Ground-state bootstrap of two coupled Kerr oscillators and one linear mode

Bosonic modes a, b and c have, with no cut-off on the number of quanta,
  H = a†²a² + a†a + b†²b² + b†b + 4c†c − (a†b + b†a) − (b†c + c†b).
Bound its lowest eigenvalue E₀ on both sides.

Bounds, including derived ones, are rounded outwards (lower ones down, upper ones up). Widths, growth factors and percentages come from the printed numbers.

H conserves a†a + b†b + c†c. Means are taken in a ground state, averaged over all phase rotations that fix H and complex conjugation, so they are real. The equations of motion are
  [a, H] = 2a†a² + a − b
  [b, H] = 2b†b² − a + b − c
  [c, H] = −b + 4c
Stationarity, ⟨[O, H]⟩ = 0, gives
  O = a†b: −2⟨a†b†a²⟩ + 2⟨b†²ab⟩ − ⟨a†a⟩ − ⟨c†a⟩ + ⟨b†b⟩ = 0
  O = c†b: 2⟨b†c†b²⟩ − ⟨c†a⟩ + ⟨b†b⟩ − 3⟨c†b⟩ − ⟨c†c⟩ = 0
No operator lowers the ground energy, so ⟨O†[H, O]⟩ ≥ 0:
  O = a: −2⟨a†²a²⟩ − ⟨a†a⟩ + ⟨b†a⟩ ≥ 0
  O = a†: 2⟨a†²a²⟩ + 5⟨a†a⟩ − ⟨b†a⟩ + 1 ≥ 0
  O = b: −2⟨b†²b²⟩ + ⟨b†a⟩ − ⟨b†b⟩ + ⟨c†b⟩ ≥ 0
  O = b†: 2⟨b†²b²⟩ − ⟨b†a⟩ + 5⟨b†b⟩ − ⟨c†b⟩ + 1 ≥ 0
  O = a†a: ⟨b†a⟩ ≥ 0
  O = a†b: 2⟨a†²b†a²b⟩ − 2⟨a†b†²ab²⟩ + ⟨a†b†a²⟩ + 4⟨a†b†ab⟩ + ⟨a†c†ab⟩ − ⟨b†²ab⟩ − 2⟨b†²b²⟩ + ⟨b†a⟩ + ⟨c†b⟩ ≥ 0

For a short certificate, H equals −0.137 + Σ v†Gv, where the positive pivots of G's Gaussian elimination show that it is a sum of squares:
  v = (b†b, b†a, a†b, a†a, 1), G = [0.6217, −0.4826, 0.53396, −0.4726405, −0.16665; −0.4826, 0.4739, −0.4097, 0.4562, 0.03477; 0.53396, −0.4097, 0.4614, −0.4045, −0.14767; −0.4726405, 0.4562, −0.4045, 0.4433, 0.0414; −0.16665, 0.03477, −0.14767, 0.0414, 0.137], pivots ≈ 0.62, 0.099, 0.0026, 4.2×10⁻⁴, 0.0021
    v†Gv = 0.4433a†²a² + 0.0517(a†²ab + a†b†a²) − 0.4097(a†²b² + b†²a²) − 0.009981a†b†ab + 0.05136(a†b†b² + b†²ab) + 0.6217b†²b² + a†a − (a†b + b†a) + 0.7498b†b + 0.137
  v = (c, b), G = [4, −1; −1, 0.2502], pivots ≈ 4.0, 2.0×10⁻⁴
    v†Gv = 0.2502b†b − (b†c + c†b) + 4c†c
  v = (b², ab, a²), G = [0.3783, −0.05136, 0.4097; −0.05136, 0.009981, −0.0517; 0.4097, −0.0517, 0.5567], pivots ≈ 0.38, 0.0030, 0.11
    v†Gv = 0.5567a†²a² − 0.0517(a†²ab + a†b†a²) + 0.4097(a†²b² + b†²a²) + 0.009981a†b†ab − 0.05136(a†b†b² + b†²ab) + 0.3783b†²b²
So E₀ ≥ −0.137. With squares only, the optimum has ⟨(a†a + b†b − 1)(a†a + b†b − 2)⟩ = −0.0081, which no whole number of quanta allows. Imposing (a†a − 1)(a†a − 2) ≥ 0, (b†b − 1)(b†b − 2) ≥ 0 and (a†a + b†b − 1)(a†a + b†b − 2) ≥ 0, chosen near the mean number of quanta that diagonalization gives, closes 2.5% of its distance from the best upper bound found below.

By themselves, squares O†O with O above weight 2 add nothing, since their leading terms can't cancel. They count in the rows that impose both ⟨O†O⟩ ≥ 0 and ⟨O†[H, O]⟩ ≥ 0, which do not use the products. The weights are 1 for a and b and 2 for c. The table has the least and greatest ⟨H⟩ that the constraints allow, for all O up to a weight, from exactly checked semidefinite duals. The width between them is relative to 0.120, the best upper bound's gain over the best coherent state, whose energy is about −0.0087.

constraints | free moments | lower | upper | width | seconds
squares only | 12 | −0.13445 | none | — | 0.05
squares and such products | 12 | −0.13430 | none | — | 0.07
both, weight 2 | 18 | −0.13445 | −0.0030 | 1.1 | 0.1
both, weight 3 | 45 | −0.128419064 | −0.0416 | 0.72 | 0.2
both, weight 4 | 88 | −0.128419064 | −0.128419063 | 8.3×10⁻⁹ | 3

A trial state with 18 oscillator states a mode gives E₀ ≤ −0.128419063. With constraints left out at weight 3, and a looser tolerance that alone can cost up to 2×10⁻⁹, each bound's distance from the opposite end of the best interval, [−0.128419064, −0.128419063], grows by the factor in brackets:

restriction | lower | upper
O above weight 2 only annihilates | −0.1329 (×4.5×10⁶) | −0.0038 (×1.4)
O above weight 2 has at most one creation operator | −0.128419065 (×2.0) | −0.0093 (×1.4)
no O above weight 2 mixes modes | −0.1326 (×4.2×10⁶) | −0.0062 (×1.4)
⟨O†[H, O]⟩ ≥ 0 only to weight 2, stationarity kept | −0.12867 (×2.5×10⁵) | −0.0093 (×1.4)
⟨O†O⟩ only to weight 2 | −0.1327 (×4.3×10⁶) | −0.0285 (×1.2)

With ⟨H⟩ at most the trial state's energy, the constraints bound other means, beside uncertified values.

mean of | certified at weight 3 | an optimum with squares only
a†a | [0.42588, 0.42589] | 0.46
b†b | [0.54229, 0.54230] | 0.57
c†c | [0.03181, 0.03182] | 0.036
a†²a² | [−0.00001, 0.00001] | 0 within 10⁻⁴
a†b + b†a | [0.96115, 0.96116] | 1.03
a†b†ab | [−0.00001, 0.00001] | 0.030

The best coherent state, rounded to a = 0.2, b = 0.3 and c = 0.1, gives E₀ ≤ −0.0003. On the Fock states |0, 0, 1⟩, |0, 1, 0⟩, |1, 0, 0⟩,
  H = [4, −1, 0; −1, 1, −1; 0, −1, 1],
and the vector (0.24, 1, 0.89) gives E₀ ≤ −0.12839. The ratio ⟨a†²a²⟩/⟨a†a⟩² is in [0, 0.0001], so the number distribution is narrower than Poisson's. The covariance of a†a and b†b is negative, in [−0.23098, −0.23094].